Building a superpotential for a donor with a Gaussian central cell in two dimensions, one function at a time

In the continuum in two dimensions, H = −½∇² + V(r) in atomic units, with V(r) = −1/r − 2e^(−0.25r²). Bound the lowest level E with m = 0 and with |m| = 2 by factorizing H. Errors are relative to the binding energy.

Bounds are rounded outwards (lower ones down, upper ones up). Errors come from the printed numbers, unless stated otherwise.

For m = 0 and any φ(r), let A = d/dr − 1/(2r) + φ. On reduced radial functions H = ½A†A + L, where L = V + ½(φ′ + φ/r − φ²), so E ≥ inf L (Barta), as A†A ≥ 0. If the solution of Au = 0 has a finite norm and energy, it gives the upper bound ⟨L⟩. Maximizing inf L is a convex problem. Of 27 candidate terms, each step adds the one that does best and can be rounded and proved in interval arithmetic, with near ties going to the shorter formula. A few of the others, picked by rank, are compared with it, using unrounded and uncertified optima. The tables give each step's bounds, L at a few radii, and the time to round and prove the lower bound. Errors are measured from the middle of the node count's interval.

1. Alone, a constant leaves an error of 3.1%. Using 1/(2 + r) instead would make it 4.8 times as large, and using e^(−0.5r) instead would make it 5.3 times as large. With φ = 2.03, L = 0.015/r − 2.06045 − 2e^(−0.25r²) ≥ −3.97, tightest at r ≈ 0.25. Here u = √r exp(−2.03r).
2. Adding r/√(4 + r²) removes 66% of the error. That gain would be 94% as large with r/(4 + r²), 83% with 1/(2 + r) and under 1% with 1/√r. With φ = 2 + 0.4r/√(4 + r²), L = −2 + 0.4/√(4 + r²) − 0.8r/√(4 + r²) − 0.08r²/(4 + r²) − 0.2r²/(4 + r²)^(3/2) − 2e^(−0.25r²) ≥ −3.891, tightest at r ≈ 0.45. Here u = √r exp(−2r − 0.4√(4 + r²)).
3. Adding r/√(0.25 + r²) removes 83% of the error. That gain would be 96% as large with e^(−2r), 86% with r e^(−2r) and under 1% with 1/r. With φ = 2 + 0.83r/√(4 + r²) − 0.124r/√(0.25 + r²), L = −2 − 0.124/√(0.25 + r²) + 0.248r/√(0.25 + r²) + 0.83/√(4 + r²) − 1.66r/√(4 + r²) − 0.007688r²/(0.25 + r²) + 0.10292r²/√(1 + 4.25r² + r⁴) − 0.34445r²/(4 + r²) + 0.062r²/(0.25 + r²)^(3/2) − 0.415r²/(4 + r²)^(3/2) − 2e^(−0.25r²) ≥ −3.8575, tightest at r ≈ 0.18 and 0.73.

A validated node count gives −3.850820 < E < −3.850819.
step | lower | error | upper | error | L(0.02) | L(0.16) | L(0.39) | L(0.77) | L(2) | time
1 | −3.97 | 3.1% | −3.840 | 0.28% | −3.31 | −3.95 | −3.95 | −3.77 | −2.79 | 6 ms
2 | −3.891 | 1.0% | −3.8492 | 0.042% | −3.808 | −3.853 | −3.889 | −3.848 | −3.235 | 20 ms
3 | −3.8575 | 0.17% | −3.85068 | 0.0036% | −3.8391 | −3.8573 | −3.8527 | −3.8570 | −3.590 | 50 ms

Refitting without one term multiplies the final unrounded error by ∞ (a constant), 11 (r/√(4 + r²)) and 6.0 (r/√(0.25 + r²)).

For |m| = 2, L = V + ½(φ′ + 5φ/r − φ²).

1. Alone, 1/(10 + r) leaves an error of 50%. Using e^(−0.1r) instead would make it about the same, and using a constant instead would make it 1.3 times as large. With φ = 16/(10 + r), L = −1/r + 40/(r(10 + r)) − 136/(10 + r)² − 2e^(−0.25r²) ≥ −0.542, tightest at r ≈ 1.7. Here u = r^(5/2) (10 + r)⁻¹⁶.
2. Adding r e^(−2r) removes 86% of the error. That gain would be 81% as large with r/(0.25 + r²). With φ = 18/(10 + r) − 4.87r e^(−2r), L = −1/r + 45/(r(10 + r)) − 171/(10 + r)² − 2e^(−0.25r²) − 14.61e^(−2r) + 4.87r e^(−2r) + 87.66r e^(−2r)/(10 + r) − 11.85845r²e^(−4r) ≥ −0.387, tightest at r ≈ 0.70 and 2.1. Here u = r^(5/2) (10 + r)⁻¹⁸ exp(−1.2175e^(−2r) − 2.435r e^(−2r)).
3. Adding r e^(−0.04r²) removes 36% of the error. That gain would be 79% as large with e^(−2r). With φ = 15/(10 + r) − 3.66r e^(−2r) + 0.11r e^(−0.04r²), φ′ = −15/(10 + r)² + 3.66(2r − 1)e^(−2r) + 0.0044(25 − 2r²)e^(−0.04r²) and L ≥ −0.378, tightest at r ≈ 1.9 and 5.0.

A validated node count gives −0.362159 < E < −0.362158.
step | lower | error | upper | error | L(0.7) | L(1.4) | L(2.2) | L(3.2) | L(6) | time
1 | −0.542 | 50% | −0.336 | 7.2% | 0.955 | −0.480 | −0.474 | −0.301 | −0.281 | 10 ms
2 | −0.387 | 6.9% | −0.36197 | 0.052% | −0.385 | −0.341 | −0.386 | −0.347 | −0.366 | 30 ms
3 | −0.378 | 4.4% | −0.36204 | 0.033% | −0.369 | −0.364 | −0.370 | −0.344 | −0.363 | 50 ms

At step 2 the dual optimum (uncertified), the lowest-energy distribution that these terms can't rule out, puts probabilities 0.0637 and 0.9363 at r ≈ 0.7069 and 2.126. Its ⟨r⟩ ≈ 2.04 and ⟨V⟩ ≈ −1.25 compare with the true 2.32 and −1.18.

These factorizations alone put the excitation energy between 3.472 and 3.496.